Bottom of the lowest band, from local energies, in a hexagonal lattice with space group P6/mmm

A particle in the infinite continuum has H = −∇² + V, where

V = −0.2 C₁ − 0.1 C₂
C₁ = cos z
C₂ = [cos x + cos y + cos(x − y)] cos z

The coordinates are the phases bᵢ·r of the cell's reciprocal basis, so ∇² = ∂x² + ∂x∂y + ∂y² + 0.25∂z², with energies in units of ħ²b₁²/2m. Reciprocal vectors G = (h, j, l) have integer entries, and |G|² = h² + hj + j² + 0.25l². Bound the least energy E₀, which is measured from V's mean.

Bounds are rounded outwards (lower ones down, upper ones up). Percentages come from the printed numbers.

Term by term, V ≥ v = −(0.2×1 + 0.1×3) = −0.5. To improve on E₀ ≥ −0.5, write H = (∇ + ∇S)†·(∇ + ∇S) + ε, with S real and periodic. Here ε = V + ∇²S − |∇S|² is the local energy of exp(−S). The first term is nonnegative and annihilates exp(−S), so min ε ≤ E₀ ≤ max ε (Barta).

Build S from C₁ and C₂. Each symmetrized wave C below has −∇²C = tC, so its coefficient in ∇Cᵢ·∇Cⱼ is that in CᵢCⱼ times (tᵢ + tⱼ − t)/2.

wave | t | size at most
C₁ | 0.25 | 1
C₂ | 1.25 | 3
C₃ = cos x + cos y + cos(x − y) | 1 | 3
C₄ = cos 2z | 1 | 1
C₅ = [cos x + cos y + cos(x − y)] cos 2z | 2 | 3
C₆ = cos(2x − y) + cos(x − 2y) + cos(x + y) | 3 | 3
C₇ = cos 2x + cos 2y + cos(2x − 2y) | 4 | 3
C₈ = [cos(2x − y) + cos(x − 2y) + cos(x + y)] cos 2z | 4 | 3
C₉ = [cos 2x + cos 2y + cos(2x − 2y)] cos 2z | 5 | 3

C₁² = 1/2 + (1/2) C₄, so |∇C₁|² = 1/8 − (1/8) C₄
C₁C₂ = (1/2) C₃ + (1/2) C₅, so ∇C₁·∇C₂ = (1/8) C₃ − (1/8) C₅
C₂² = 3/4 + (1/2) C₃ + (3/4) C₄ + (1/2) C₅ + (1/2) C₆ + (1/4) C₇ + (1/2) C₈ + (1/4) C₉, so |∇C₂|² = 15/16 + (3/8) C₃ + (9/16) C₄ + (1/8) C₅ − (1/8) C₆ − (3/16) C₇ − (3/8) C₈ − (5/16) C₉

For S = s₁C₁ + s₂C₂, ε has mean −0.125 s₁² − 0.9375 s₂², and its terms include C₁ times −0.2 − 0.25 s₁ and C₂ times −0.1 − 1.25 s₂.

The coefficients −0.8 and −0.08 would make ∇²S cancel V. Tuned for a term-by-term estimate, S = −0.26 C₁ − 0.08 C₂ gives
ε = −0.01445 − 0.135 C₁ − 0.0076 C₃ + 0.00485 C₄ + 0.0044 C₅ + 0.0008 C₆ + 0.0012 C₇ + 0.0024 C₈ + 0.002 C₉.
The waves add up to at most 0.19505 in size, so E₀ ≥ −0.2095.

Tuned for the true minimum, S = −0.4 C₁ − 0.088 C₂ gives
ε = −0.02726 − 0.1 C₁ + 0.01 C₂ − 0.011704 C₃ + 0.015644 C₄ + 0.007832 C₅ + 0.000968 C₆ + 0.001452 C₇ + 0.002904 C₈ + 0.00242 C₉.
At (π, π/2, 0), ε ≈ −0.1177, and subdivision proves −0.1214 ≤ ε ≤ 0.116 everywhere.

Since min ε is concave in S, it can be maximized numerically, and then proved by subdivision. The listed waves join S in order of their terms' sizes in the last ε above. The shortfall is measured from the upper end of −0.0733597 ≤ E₀ ≤ −0.0733596, which Ritz's method and a Schur complement give in 903 fully symmetric functions (the ground state is positive, so it has that symmetry).

waves in S | rounded coefficients of C₁, C₂ | E₀ ≥ | relative shortfall | time
C₁ and C₂ | −0.40, −0.087 | −0.1209 | 65% | 63 ms
+ C₃, C₅ | −0.54, −0.088 | −0.0947 | 29% | 1.3 s
+ C₄, C₈, C₉ | −0.65, −0.067 | −0.0829 | 13% | 3.9 s
+ C₆, C₇ | −0.64, −0.072 | −0.0794 | 8.2% | 0.5 s
+ 9 more from the previous row's ε | −0.71, −0.075 | −0.07429 | 1.3% | 0.9 s
+ 18 more from the previous row's ε | −0.72, −0.077 | −0.073432 | 0.099% | 1.7 s

Second-order perturbation theory gives −0.2²×(1/2)/0.25 − 0.1²×(3/4)/1.25 ≈ −0.08600, which is provably too low, by about 17% of |E₀|.

Scale V by λ, and compare the first row's bound and relative shortfall with those of the Schur complement on the 5 functions of least t, which lowers λV among the rest to a floor proved afresh for each λ. Barta's bounds use the unrounded coefficients.

λ | E₀ at most | floor of λV | rounded coefficients in S | Barta | Schur
0.25 | −0.00530272 | −0.125 | −0.16, −0.021 | −0.01298 (145%) | −0.00530298 (0.0049%)
1 | −0.0733596 | −0.5 | −0.40, −0.087 | −0.1209 (65%) | −0.07356 (0.27%)
4 | −0.703 | −2 | −0.83, −0.28 | −0.894 (27%) | −0.816 (16%)
16 | −5.03 | −8 | −1.7, −0.67 | −5.32 (5.8%) | −7.37 (47%)

Barta's bound is the higher only at λ = 16.